Temple's inequality for the Bose–Hubbard model on a Möbius ladder of four rungs

The bonds ⟨ij⟩ are 1–2, 1–5, 1–8, 2–3, 2–6, 3–4, 3–7, 4–5, 4–8, 5–6, 6–7, 7–8. N bosons have H = −Σ t(bᵢ†bⱼ + bⱼ†bᵢ) + Σ U nᵢ(nᵢ − 1)/2. Enclose the lowest eigenvalue E₀ for
  (a) N = 3; t = 1; U = 12
  (b) N = 3; t = 1; U = 8

Bounds on energies and overlaps are rounded outwards (lower ones down, upper ones up). Percentages come from the rounded numbers as printed.

(a) Use the symmetric wavefunction ψ of the N positions, labelled by the sites' occupations. A hop from a site with n bosons then carries a factor n. No off-diagonal element is positive, so by Perron–Frobenius some ground state is nonnegative and has every symmetry. Up to the site permutations (1 2 3 4 5 6 7 8) and (1 3)(4 8)(5 7), the amplitudes (with their weights) are ψ₁ on 30000000 (8), ψ₂ on 21000000 (48), ψ₃ on 20100000 (48), ψ₄ on 20010000 (48), ψ₅ on 20001000 (24), ψ₆ on 11100000 (48), ψ₇ on 11010000 (96), ψ₈ on 11001000 (96), ψ₉ on 10101000 (48), ψ₁₀ on 10100100 (48). The weight w counts the configurations that share an amplitude, times N!/Π nᵢ!. H is symmetric for the squared norm Σ wψ², and ⟨H⟩ = Σ wψ(Hψ)/Σ wψ². On the amplitudes, H acts as
  (Hψ)₁ = 36ψ₁ − 6ψ₂ − 3ψ₅
  (Hψ)₂ = −ψ₁ + 10ψ₂ − ψ₃ − ψ₄ − 2ψ₆ − 2ψ₈
  (Hψ)₃ = −ψ₂ + 11ψ₃ − ψ₄ − 2ψ₆ − 2ψ₇ − 2ψ₉
  (Hψ)₄ = −ψ₂ − ψ₃ + 12ψ₄ − ψ₅ − 2ψ₇ − 4ψ₈
  (Hψ)₅ = −ψ₁ − 2ψ₄ + 10ψ₅ − 4ψ₈
  (Hψ)₆ = −2ψ₂ − 2ψ₃ − 4ψ₇ − ψ₁₀
  (Hψ)₇ = −ψ₃ − ψ₄ − 2ψ₆ − 2ψ₇ − ψ₈ − ψ₉ − ψ₁₀
  (Hψ)₈ = −ψ₂ − 2ψ₄ − ψ₅ − ψ₇ − 2ψ₈ − ψ₉ − ψ₁₀
  (Hψ)₉ = −2ψ₃ − 2ψ₇ − 2ψ₈ − ψ₉ − 2ψ₁₀
  (Hψ)₁₀ = −ψ₆ − 2ψ₇ − 2ψ₈ − 2ψ₉ − 2ψ₁₀

Delete row and column 7. What is left maps (1, 1, 1, 1, 1, 2, 3, 4, 4) to (27, −3, −3, −3, −5, −8, −18, −20, −24), so none of its levels is below the smallest entry-by-entry ratio of the second vector to the first (Barta). By interlacing, the second level of these equations is at least β = −6. Then ⟨(H − E₀)(H − β)⟩ ≥ 0 gives E₀ ≥ ⟨H⟩ − σ²/(β − ⟨H⟩), for a state of variance σ² with ⟨H⟩ < β (Temple), while E₀ ≤ ⟨H⟩.

ψ = (0, 1, 1, 1, 1, 3, 3, 3, 3, 4) has Hψ = (−9, −4, −9, −9, −4, −20, −24, −20, −25, −29), and
  ⟨ψ|ψ⟩ = 48 + 48 + 48 + 24 + 432 + 864 + 864 + 432 + 768 = 3528
  ⟨ψ|Hψ⟩ = −192 − 432 − 432 − 96 − 2880 − 6912 − 5760 − 3600 − 5568 = −25872
  ⟨Hψ|Hψ⟩ = 648 + 768 + 3888 + 3888 + 384 + 19200 + 55296 + 38400 + 30000 + 40368 = 192840
So ⟨H⟩ = −25872/3528 = −22/3 ≤ −7.3333 and σ² = 192840/3528 − (25872/3528)² ≈ 0.8821. In terms of the three sums, Temple's bound is (β⟨ψ|Hψ⟩ − ⟨Hψ|Hψ⟩)/(β⟨ψ|ψ⟩ − ⟨ψ|Hψ⟩), so E₀ ≥ [−6·(−25872) − 192840]/[−6·3528 + 25872] = −1567/196 ≥ −7.9949.

ψ = (1, 3, 5, 4, 3, 11, 13, 11, 14, 16) has Hψ = (9, −24, −28, −33, −23, −84, −98, −79, −104, −119), and
  ⟨ψ|ψ⟩ = 8 + 432 + 1200 + 768 + 216 + 5808 + 16224 + 11616 + 9408 + 12288 = 57968
  ⟨ψ|Hψ⟩ = 72 − 3456 − 6720 − 6336 − 1656 − 44352 − 122304 − 83424 − 69888 − 91392 = −429456
  ⟨Hψ|Hψ⟩ = 648 + 27648 + 37632 + 52272 + 12696 + 338688 + 921984 + 599136 + 519168 + 679728 = 3189600
So ⟨H⟩ = −429456/57968 ≤ −7.4085 and σ² = 3189600/57968 − (429456/57968)² ≈ 0.1376. Then E₀ ≥ [−6·(−429456) − 3189600]/[−6·57968 + 429456] = −608/81 ≥ −7.5062. This state's squared overlap with the ground state is at least (β − ⟨H⟩)/(β − E₀) (Eckart), and so by the lower bound at least 0.935.

Hence −7.5062 ≤ E₀ ≤ −7.4085, a gap of 1.3% of the trial energy's depth below the best unsymmetrized configuration (at 0). Numerically (uncertified) E₀ ≈ −7.4161, so the lower bound has 92% of the slack.

(b) Now
  (Hψ)₁ = 24ψ₁ − 6ψ₂ − 3ψ₅
  (Hψ)₂ = −ψ₁ + 6ψ₂ − ψ₃ − ψ₄ − 2ψ₆ − 2ψ₈
  (Hψ)₃ = −ψ₂ + 7ψ₃ − ψ₄ − 2ψ₆ − 2ψ₇ − 2ψ₉
  (Hψ)₄ = −ψ₂ − ψ₃ + 8ψ₄ − ψ₅ − 2ψ₇ − 4ψ₈
  (Hψ)₅ = −ψ₁ − 2ψ₄ + 6ψ₅ − 4ψ₈
  (Hψ)₆ = −2ψ₂ − 2ψ₃ − 4ψ₇ − ψ₁₀
  (Hψ)₇ = −ψ₃ − ψ₄ − 2ψ₆ − 2ψ₇ − ψ₈ − ψ₉ − ψ₁₀
  (Hψ)₈ = −ψ₂ − 2ψ₄ − ψ₅ − ψ₇ − 2ψ₈ − ψ₉ − ψ₁₀
  (Hψ)₉ = −2ψ₃ − 2ψ₇ − 2ψ₈ − ψ₉ − 2ψ₁₀
  (Hψ)₁₀ = −ψ₆ − 2ψ₇ − 2ψ₈ − 2ψ₉ − 2ψ₁₀

Delete row and column 7. What is left maps (1, 1, 1, 1, 1, 1, 2, 2, 2) to (15, −3, −1, −3, −5, −6, −12, −12, −13), so β = −13/2.

ψ = (0, 1, 1, 1, 1, 2, 3, 2, 3, 3) has Hψ = (−9, −4, −11, −9, −4, −19, −20, −17, −21, −24), and
  ⟨ψ|ψ⟩ = 48 + 48 + 48 + 24 + 192 + 864 + 384 + 432 + 432 = 2472
  ⟨ψ|Hψ⟩ = −192 − 528 − 432 − 96 − 1824 − 5760 − 3264 − 3024 − 3456 = −18576
  ⟨Hψ|Hψ⟩ = 648 + 768 + 5808 + 3888 + 384 + 17328 + 38400 + 27744 + 21168 + 27648 = 143784
So ⟨H⟩ = −18576/2472 = −774/103 ≤ −7.5145 and σ² = 143784/2472 − (18576/2472)² ≈ 1.6964. Then E₀ ≥ [−(13/2)·(−18576) − 143784]/[−(13/2)·2472 + 18576] = −1920/209 ≥ −9.1867.

ψ = (1, 4, 5, 5, 4, 10, 12, 10, 12, 14) has Hψ = (−12, −27, −42, −37, −27, −80, −90, −76, −94, −106), and
  ⟨ψ|ψ⟩ = 8 + 768 + 1200 + 1200 + 384 + 4800 + 13824 + 9600 + 6912 + 9408 = 48104
  ⟨ψ|Hψ⟩ = −96 − 5184 − 10080 − 8880 − 2592 − 38400 − 103680 − 72960 − 54144 − 71232 = −367248
  ⟨Hψ|Hψ⟩ = 1152 + 34992 + 84672 + 65712 + 17496 + 307200 + 777600 + 554496 + 424128 + 539328 = 2806776
So ⟨H⟩ = −367248/48104 = −6558/859 ≤ −7.6344 and σ² = 2806776/48104 − (367248/48104)² ≈ 0.0631. Then E₀ ≥ [−(13/2)·(−367248) − 2806776]/[−(13/2)·48104 + 367248] ≥ −7.6901. This state's squared overlap with the ground state is at least 0.953.

Hence −7.6901 ≤ E₀ ≤ −7.6344, a gap of 0.73% of the trial energy's depth below the best unsymmetrized configuration (at 0). Numerically E₀ ≈ −7.6402, so the lower bound has 90% of the slack.